Ground-state bootstrap of a double well coupled to two harmonic modes

On the whole of ℝ³, with ħ = 1, H = ½(p_x² + p_y² + p_z²) + V and
  V = 0.5(x² − 1)² + (y − x)² + (z − y)².
Bound the ground energy E₀ on both sides.

Bounds, including derived ones, are rounded outwards (lower ones down, upper ones up). Widths, growth factors and percentages come from the printed numbers, and keep two significant digits.

Expanded, V = 0.5x⁴ − 2xy + 2y² − 2yz + z² + 0.5. The ground state is invariant under (x, y, z) → (−x, −y, −z). The partial derivatives of V are
  V_x = 2x³ − 2y
  V_y = −2x + 4y − 2z
  V_z = −2y + 2z
Stationarity, ⟨[H, O]⟩ = 0, gives
  O = xp_x: ⟨p_x²⟩ = 2⟨x⁴⟩ − 2⟨xy⟩
  O = yp_y: ⟨p_y²⟩ = −2⟨xy⟩ + 4⟨y²⟩ − 2⟨yz⟩
  O = zp_z: ⟨p_z²⟩ = −2⟨yz⟩ + 2⟨z²⟩
  O = xp_y − yp_x: −2⟨x³y⟩ − 2⟨x²⟩ + 4⟨xy⟩ − 2⟨xz⟩ + 2⟨y²⟩ = 0
  O = xp_z − zp_x: −2⟨x³z⟩ − 2⟨xy⟩ + 2⟨xz⟩ + 2⟨yz⟩ = 0
So E₀ = ⟨ε⟩, with ε = 1.5x⁴ − 4xy + 4y² − 4yz + 2z² + 0.5.

Every state has ⟨O†O⟩ ≥ 0, and the ground state also has ⟨O†[H, O]⟩ ≥ 0, as O cannot lower its energy. For O = ∂_x + W, with a polynomial W, these are ⟨P⟩ ≥ 0 and ⟨N⟩ ≥ 0, where
  P = xV_x + W² − W_x, N = ½V_xx − 2WV_x + 0.5|∇W|², and likewise in the other variables.

From below:
  O = ∂_x + 1.2x − 0.7y − 0.2z: P₁ = 2x⁴ + 1.44x² − 3.68xy − 0.48xz + 0.49y² + 0.28yz + 0.04z² − 1.2
  O = ∂_y − 0.7x + 1.6y − 0.7z: P₂ = 0.49x² − 4.24xy + 0.98xz + 6.56y² − 4.24yz + 0.49z² − 1.6
  O = ∂_z − 0.2x − 0.7y + 1.1z: P₃ = 0.04x² + 0.28xy − 0.44xz + 0.49y² − 3.54yz + 3.21z² − 1.1
  ε − 0.5P₁ − 0.5P₂ − 0.5P₃ = 0.5x⁴ − 0.985x² − 0.18xy − 0.03xz + 0.23y² − 0.25yz + 0.13z² + 2.45
This equals 1.84 + Σ vᵀGv, where the positive pivots of G's Gaussian elimination show that it is a sum of squares:
  v = (x², 1), G = [0.5, −0.5445; −0.5445, 0.61], pivots ≈ 0.50, 0.017
  v = (z, y, x), G = [0.13, −0.125, −0.015; −0.125, 0.23, −0.09; −0.015, −0.09, 0.104], pivots ≈ 0.13, 0.11, 0.0030
Hence E₀ ≥ 1.84.

Give weight 1 to x and weight 2 to y, z and each momentum. Both conditions, for all O up to a total weight, and stationarity, for products of two such O, form a semidefinite program in the moments. Its least and greatest ⟨H⟩ bound E₀, and its duals are checked exactly. The width between the bounds is relative to the zero-point energy, E₀ − min V ≈ 2.38.

constraints | free moments | lower | upper | width | seconds
⟨V⟩ with position moments only | 7 | 0 | none | — | 0.02
weight 2, without ⟨O†[H, O]⟩ ≥ 0 | 6 | 1.98 | none | — | 0.02
weight 2 (8 operators) | 6 | 1.98 | 2.51 | 0.22 | 0.05
weight 3 (14 operators) | 15 | 2.360 | 2.49 | 0.055 | 0.07
weight 4 (35 operators) | 31 | 2.38102 | 2.38144 | 1.8×10⁻⁴ | 0.3
weight 5 (56 operators) | 69 | 2.3811421 | 2.3811464 | 1.8×10⁻⁶ | 1
weight 6 (112 operators) | 107 | 2.38114409 | 2.38114410 | 4.2×10⁻⁹ | 14

Trial states give E₀ ≤ 2.74 (Hartree product) and E₀ ≤ 2.38114410 (24 oscillator states a variable). The bootstrap's upper bound passes the first at weight 2.

With constraints left out at weight 4, each bound's distance from the opposite end of the best interval, [2.38114409, 2.38114410], grows by the factor in brackets:

restriction | lower | upper
⟨O†O⟩ only without momenta | 1.77 (×4900) | 2.443 (×210)
⟨O†[H, O]⟩ ≥ 0 only to weight 3, stationarity kept | 2.360 (×170) | 2.49 (×370)
⟨O†O⟩ only to weight 3 | 2.3801 (×8.4) | 2.403 (×74)
no O of weight 4 acts on y | 2.3799 (×10) | 2.407 (×87)
no O of weight 4 acts on z | 2.3800 (×9.2) | 2.403 (×74)

The same constraints bound other means. The further columns are uncertified.

mean of | certified at weight 4 | a loose optimum at weight 2, without ⟨O†[H, O]⟩ ≥ 0 | Hartree product state
x² | [0.5529, 0.5541] | 1.05 | 0.45
y² | [0.5945, 0.5958] | 1.04 | 0.36
z² | [0.7139, 0.7152] | 1.14 | 0.47
xy | [0.3405, 0.3417] | 0.81 | 0.11
yz | [0.4138, 0.4151] | 0.85 | 0.11
xz | [0.2944, 0.2957] | 0.75 | 0.11
x⁴ | [0.7280, 0.7297] | 1.11 | 0.50
p_x² | [0.7750, 0.7761] | 0.61 | 0.78

The variance of y is at least 0.594, so the dipole sum rule makes its polarizability at least 4 × 0.594² ≥ 1.411. A Gaussian with variances 0.35, 0.25 and 0.35 gives E₀ ≤ 2.749, above the best upper bound by 15% of the zero-point energy. The harmonic approximation min V + ½Σω, with min V ≈ 0 and ω ≈ 0.73, 2.00, 2.73, gives 2.73, which is provably too high.